The one-dimensional soft-Coulomb model of H₃⁺

Two electrons on a continuous line repel by w(r) = 1/√(r² + 0.5625), in atomic units. Fixed nuclei of charges 1, 1 and 1 at x = −4, 0 and 4 attract each with v(x) = −1/√((x + 4)² + 0.5625) − 1/√(x² + 0.5625) − 1/√((x − 4)² + 0.5625). E is the lowest singlet. Nuclear repulsion is not included.

Bounds, including those on v, orbital energies and Onsager's cost, are rounded outwards (lower ones down, upper ones up). Gaps come from the printed numbers.

Cutting the line at ±11 with Neumann conditions can only lower E, and v ≥ −0.300 outside. With one or two electrons out there, their repulsion dropped and the rest bounded as below, the energy is at least −1.389 − 0.300 = −1.689 or −2 × 0.300 = −0.600. So a lower bound for |x| < 11 holds on the whole line, up to −1.689.

At the nuclei, v(0) = −1/√16.5625 − 4/3 − 1/√16.5625 = −1.825 and v(4) = −1/√64.5625 − 1/√16.5625 − 4/3 = −1.704. Inside the cuts, orbitals 1 to 5 have energies of at least −1.389, −1.250, −1.200, −0.793, −0.598. Dropping w gives E ≥ −2 × 1.389 = −2.778.

Onsager: w is positive definite, so the two electrons with countercharges 0.5, 0.6 and 0.5 at −4, 0 and 4 have energy ≥ 0, self-terms included. In place of their repulsion, v becomes −0.5/√((x + 4)² + 0.5625) − 0.4/√(x² + 0.5625) − 0.5/√((x − 4)² + 0.5625), at a cost of ½(2 + 0.5² + 0.6² + 0.5²)w(0) + 0.6w(4) + 0.25w(8) ≤ 2.086. The new levels inside the cuts give E ≥ −2 × 0.601 − 2.086 = −3.288, worse than dropping w.

A preliminary trial state gives E ≤ −2.41. Bazley's inequality w ≥ P[P(w + c)⁻¹P]⁻¹P − c holds for any projection P and shift c > 0. If P keeps the orbital products with energy under the cutoff −2.41 + c, all others stay at or above −2.41, and a finite matrix gives the bound. For the orbitals (1,1) alone, ⟨w⟩ ≈ 0.708 would become 1/0.7625 − 0.7 ≈ 0.611 at c = 0.7. The cutoff −1.71 keeps 14 singlets and gives −2.417. The final trial state's main configurations in the first eight orbitals have these uncertified weights.
orbitals | energy | in that matrix's lowest state | in the final trial state
(1,3) | −1.389 − 1.200 = −2.589 | 0.4476 | 0.4486
(1,1) | −2 × 1.389 = −2.778 | 0.2940 | 0.2922
(2,2) | −2 × 1.250 = −2.500 | 0.2452 | 0.2459
(3,3) | −2 × 1.200 = −2.400 | 0.0107 | 0.0107
(1,5) | −1.389 − 0.598 = −1.987 | 0.0017 | 0.0017
(2,4) | −1.250 − 0.793 = −2.043 | 0.0006 | 0.0006
all others | – | 0.0002 | 0.0003

Rayleigh–Ritz with walls at ±11 gives upper bounds, and gaps are relative to w's effect, 0.361.
c | cutoff | Neumann states | lower | upper | gap | time
0.7 | −1.71 | 14 | −2.41677 | −2.41634 | 0.12% | 50 ms
1.5 | −0.91 | 40 | −2.416706 | −2.416659 | 0.013% | 60 ms
3 | 0.59 | 105 | −2.416694 | −2.416683 | 0.0030% | 70 ms
Neumann cuts at ±6 give −2.457 inside and −2.125 outside, and walls there give −2.380. Neumann cuts at ±8 give −2.418 inside and −1.843 outside, and walls there give −2.416. Altogether −2.416694 ≤ E ≤ −2.416683.

Moving the three nuclei gives:
spacings | nuclear repulsion | that plus E
3, 3 | 2w(3) + w(6) = 0.8121 | [−1.90521, −1.90520]
3.5, 3.5 | 2w(3.5) + w(7) = 0.7008 | [−1.84622, −1.84621]
4, 4 | 2w(4) + w(8) = 0.6158904 | [−1.800804, −1.800792]
4.5, 4.5 | 2w(4.5) + w(9) = 0.5491 | [−1.76769, −1.76768]
5.5, 5.5 | 2w(5.5) + w(11) = 0.4510 | [−1.72898, −1.72897]
The total rises at each step outwards.